17 particles with the Coulomb repulsion 1/r in a periodic 2D cell

17 identical classical particles lie in a periodic cell of area 17, which is a rhombus with cos γ = 1/4. They and their images interact by v(r) = 1/r, in a uniform neutralizing background. Enclose e₀, the least value of the energy per particle e.

Bounds, including those on the frustration, are rounded outwards (lower ones down, upper ones up) after allowing for numerical error, which can move even a round value. Gaps come from the printed bounds.

The edges are 4.19, 4.19, and the wave exp(2πik·x) with indices (n₁ n₂) has k² = q/32.92, where q = 2n₁² + 2n₂² − n₁n₂. Take Ewald's split v = s + w with s = erfc(√π r)/r, and let a hat denote the Fourier transform. Then e = b + ½ Σ s(r) + ½ Σ m ŵ(k). The first sum is over a particle's partners and images, averaged over particles, and the second over k ≠ 0, with m = |Σ exp(2πik·x)|²/289. The constant is b = [−ŝ(0) − w(0)]/2 = −2. Both sums are nonnegative, so e₀ ≥ −2.0001.

A Bravais lattice fits if its reciprocal basis has integer indices with determinant ±17. The best found are:
basis | q | first three r (partners) | ½ Σ s | ½ Σ m ŵ | e, at most
(3 −2) (4 3) | 32, 38 | 0.986 (2), 1.074 (2), 1.195 (2) | 0.0226 | 0.0226 | −1.9548
(1 4) (4 −1) | 30, 38 | 0.955 (2), 1.074 (2), 1.269 (2) | 0.025305 | 0.025305 | −1.9493
(3 −1) (2 5) | 23, 48 | 0.836 (2), 1.208 (2), 1.372 (2) | 0.045803 | 0.045803 | −1.9083
(2 3) (5 −1) | 20, 57 | 0.779 (2), 1.316 (2), 1.372 (2) | 0.06633 | 0.06633 | −1.8673
None of 304 numerical descents beats the first.

Following Delsarte and Yudin, move a function g(x) = Σ g_k cos(2πk·x)/17 from the first sum to the second. Both stay nonnegative if g lies below s summed over images and g_k ≥ −ŵ(k), and the bound rises by [g₀ − g(0)]/2. Linear programs find g, and Taylor bounds on boxes prove the inequality. Gaps are relative to the 0.0452 between b and the upper bound. Unused waves have g_k = 0, so their ½ Σ m ŵ is dropped, which is listed for the best trial on the same scale. The relaxed (dual) optimum can give an unused wave an impossible m ≤ −0.002, and the first with k² < 5.5 is named.
q up to | waves | lower bound | gap | dropped | violated | seconds
8 | 16 | −1.9965 | 92% | 50% | m(2 −1) = −0.42 | 0.1
20 | 36 | −1.9831 | 63% | 50% | m(3 −1) = −0.28 | 0.1
32 | 58 | −1.9756 | 46% | 20% | m(4 −2) = −0.071 | 0.4
72 | 122 | −1.9590 | 9.3% | under 0.1% | m(6 −1) = −0.047 | 0.4
108 | 180 | −1.9582 | 7.5% | under 0.1% | m(7 6) = −0.013 | 0.8
162 | 268 | −1.9582 | 7.5% | under 0.1% | m(9 5) = −0.088 | 1.9
So −1.9582 ≤ e₀ ≤ −1.9548.

Some waves of the best certificate, with m averaged over those related by symmetry (uncertified; 0 means zero within the solvers' tolerance):
indices | number | q | k | ŵ | ŵ + g_k | m, relaxed | m, trial
(1 0) | 4 | 2 | 0.246 | 2.18 | 2.22 | 0 | 0
(1 1) | 2 | 3 | 0.302 | 1.49 | 1.52 | 0 | 0
(1 −1) | 2 | 5 | 0.390 | 0.843 | 0.860 | 0 | 0
(2 −2) | 2 | 20 | 0.779 | 0.0651 | 0.0450 | 0 | 0
(3 2) | 4 | 20 | 0.779 | 0.0651 | 0.0434 | 0 | 0
(3 −1) | 4 | 23 | 0.836 | 0.0433 | 0.0241 | 0 | 0
(3 3) | 2 | 27 | 0.906 | 0.0256 | 0.00721 | 0 | 0
(4 1) | 4 | 30 | 0.955 | 0.0175 | 0.0016 | 0 | 0
(3 −2) | 4 | 32 | 0.986 | 0.0137 | 0 | 0.020 | 0.50
(4 0) | 4 | 32 | 0.986 | 0.0137 | 0 | 0.24 | 0
(4 2) | 4 | 32 | 0.986 | 0.0137 | 0 | 0.037 | 0
(4 −1) | 4 | 38 | 1.074 | 0.00659 | 0 | 0.45 | 0
(4 3) | 4 | 38 | 1.074 | 0.00659 | 0 | 0.42 | 0.50
(3 −3) | 2 | 45 | 1.169 | 0.00289 | 0 | 0.094 | 0
(5 1) | 4 | 47 | 1.195 | 0.00230 | 0 | 0.096 | 0.50
(4 −2) | 4 | 48 | 1.208 | 0.00205 | 0 | 0.070 | 0
(4 4) | 2 | 48 | 1.208 | 0.00205 | 0 | 0.12 | 0
(5 2) | 4 | 48 | 1.208 | 0.00205 | 0.00050 | 0 | 0
(5 0) | 4 | 50 | 1.232 | 0.00163 | 0 | 0.12 | 0
(5 3) | 4 | 53 | 1.269 | 0.00116 | 0.0018 | 0 | 0
(7 1) | 4 | 93 | 1.681 | 1.50×10⁻⁵ | 0.0013 | 0 | 0.50
Over all waves, and from unrounded values, the trial's ½ Σ (ŵ + g_k) m is 41% of the gap, with 41% from (7 1), and its pairs' s − g is the rest.

The infinite triangular crystal has e = −1.96052. This cell provably frustrates it, by between 0.0023 and 0.0058 per particle.